Lower bounds from smaller clusters, for t μ⁺ K⁻ π⁻

Four point charges move in continuous three-dimensional space, with H = Σ pᵢ²/2mᵢ + Σᵢ<ⱼ qᵢqⱼ/rᵢⱼ and ħ = 1. Particles 1 to 4 are t, K⁻, π⁻, μ⁺, with charges +1, −1, −1, +1 and masses 26.58, 4.672, 1.321, 1 in muon masses, so that energies are in muonic hartree. Only Coulomb forces act, and nothing decays. E is the bottom of the spectrum, at zero total momentum. Labels such as 12 name groups of particles. Bound E by splitting H.

Bounds are rounded outwards (lower ones down, upper ones up), with each ν in the sums over pairs rounded down. Gaps, and percentages of them, come from the printed numbers.

If H is split into pieces, E is at least the sum of their ground energies. An attraction −g/r with kinetic energy νk²/2, where the momentum k is conjugate to the separation, has the ground energy −g²/(2ν). An isolated pair has ν = 1/mᵢ + 1/mⱼ:
attracting pairs | g | ν | energy alone
12 | 1 | 1/26.58 + 1/4.672 | −1.987
13 | 1 | 1/26.58 + 1/1.321 | −0.6292
24 | 1 | 1/4.672 + 1 | −0.4118
34 | 1 | 1/1.321 + 1 | −0.2846

Drop the repulsions (14, 23) and divide each particle's kinetic energy equally among its attractions. Rounded down, the pairs get ν₁₂ = 0.1258; ν₁₃ = 0.3973; ν₂₄ = 0.6070; ν₃₄ = 0.8785, so E ≥ −½[1/0.1258 + 1/0.3973 + 1/0.6070 + 1/0.8785] ≥ −6.6260. Better, particle 1 gives all to 12; 2 gives all to 12; 3 gives 0.77 to 13 and 0.23 to 34; 4 gives 0.59 to 24 and 0.41 to 34. Then ν₁₂ = 0.2516; ν₁₃ = 0.5828; ν₂₄ = 0.59; ν₃₄ = 0.5841, and E ≥ −½[1/0.2516 + 1/0.5828 + 1/0.59 + 1/0.5841] ≥ −4.5487.

At zero total momentum p₁ can be eliminated, and any combination Σcₙpₙ with cⱼ − cᵢ = 1 (and c₁ = 0) is conjugate to the separation of i and j. A semidefinite program picks
k₁₂ = p₂ + 0.15p₃ + 0.32p₄, ν₁₂ = 0.246
k₁₃ = 0.02p₂ + p₃ + 0.22p₄, ν₁₃ = 0.632
k₂₄ = −0.07p₂ + 0.14p₃ + 0.93p₄, ν₂₄ = 0.762
k₃₄ = 0.01p₂ − 0.4p₃ + 0.6p₄, ν₃₄ = 0.883
To three decimals, Σνk² is 0.25p₂² + 0.794p₃² + 1.033p₄² + 0.077p₂·p₃ + 0.074p₂·p₄ + 0.076p₃·p₄, and twice the kinetic energy is 0.252p₂² + 0.795p₃² + 1.038p₄² + 0.075p₂·p₃ + 0.075p₂·p₄ + 0.075p₃·p₄. Unrounded, the latter minus the former is positive semidefinite. So E ≥ −½[1/0.246 + 1/0.632 + 1/0.762 + 1/0.883] ≥ −4.0461.

A triple can also keep part of a repulsion. Each takes a positive part of the kinetic form, which fixes its three ν (rounded here, with their shares of the isolated values; the rest of each is spent in triples that lack that pair). Its energy is at least inf (hφ)/φ for its Hamiltonian h and any φ > 0 (Barta). Here log φ is a polynomial of 255 terms in compactified distances, and Bernstein expansions verify the infimum. With optimized shares:
123: potential −0.53/r₁₂ − 0.88/r₁₃ + 0.85/r₂₃, with ν₁₂ = 0.1334 (53%), ν₁₃ = 0.3724 (47%), ν₂₃ = 0.2826 (29%). Its pair 12 alone would have −1.053, and the triple is above −1.06086.
124: potential −0.47/r₁₂ − 0.86/r₂₄ + 0.86/r₁₄, with ν₁₂ = 0.1183 (47%), ν₂₄ = 0.3961 (33%), ν₁₄ = 0.1087 (10%). Its pair 12 alone would have −0.9336, and the triple is above −0.94123.
134: potential −0.12/r₁₃ − 0.53/r₃₄ + 0.14/r₁₄, with ν₁₃ = 0.2588 (33%), ν₃₄ = 0.9269 (53%), ν₁₄ = 0.2125 (20%). Its pair 34 alone would have −0.1515, and the triple is above −0.15350.
234: potential −0.14/r₂₄ − 0.47/r₃₄ + 0.15/r₂₃, with ν₂₄ = 0.3851 (32%), ν₃₄ = 0.8236 (47%), ν₂₃ = 0.0862 (8.9%). Its pair 34 alone would have −0.1341, and the triple is above −0.13505.
So E ≥ −1.06086 − 0.94123 − 0.15350 − 0.13505 ≥ −2.2907.

Alternatively, keep all six forces. At each distance R of its nuclei, a hydrogen molecule's electrons lie above the clamped curve W(R), which includes 1/R and is bounded below separately. Let −ε(s) be the resulting lower bound on the nuclear motion sk²/2 + W, so that ε(0) = 1.1746. Let 2 and 3 play the molecule's electrons, with an inverse mass of at least a = 0.214, and keep only the relative motion of 1 and 4, whose inverse masses, rounded down, add up to ν = 1.03762. Scaling gives s = ν/a ≥ 4.8, and E ≥ −ε/a = −1.0118/0.214 ≥ −4.7281. Better, give a share θ of the whole potential to this molecule, with a = 0.214, and the rest to a second, of opposite charges, in which 1 and 4 play the electrons, with inverse mass b = 0.03762. What is left lets the nuclei vibrate with s = (1.03762 − 2b)/a ≥ 4.4 and (0.971 − 2a)/b ≥ 14. So E ≥ −1.0118θ²/a − 1.0118(1 − θ)²/b, whose maximum, near θ = 0.850, is at least −4.0212. The value ε = 1.0118 isn't set by the well, but is all that is proved about W beyond R = 170.

From above, the separately calculated fragments 12 + 34 give E ≤ −2.2713, which 200 correlated Gaussians don't improve. Relative to that energy:
pieces | E ≥ | gap | seconds
pairs, equal shares | −6.6260 | 192% | –
pairs, tuned shares | −4.5487 | 100% | –
pairs, mixed momenta | −4.0461 | 78% | 0.03
triples | −2.2907 | 0.85% | 74
one hydrogen molecule | −4.7281 | 108% | –
two hydrogen molecules | −4.0212 | 77% | –
Thus −2.2907 ≤ E ≤ −2.2713, from the row for triples. Triples close 99% of the gap that pairs leave.

The rest is uncertified. The triples' own trial energies add up to −2.2738, so up to about 87% of their gap comes from bounding them, and the rest from the splitting. With the repulsions dropped, the best triples would give about −3.96. The last column is the loss, relative to |E|, of the best splitting without that triple and its copies.
triple | loss without it
123 | 21%
124 | 16%
134 | 0.61%
234 | 0.82%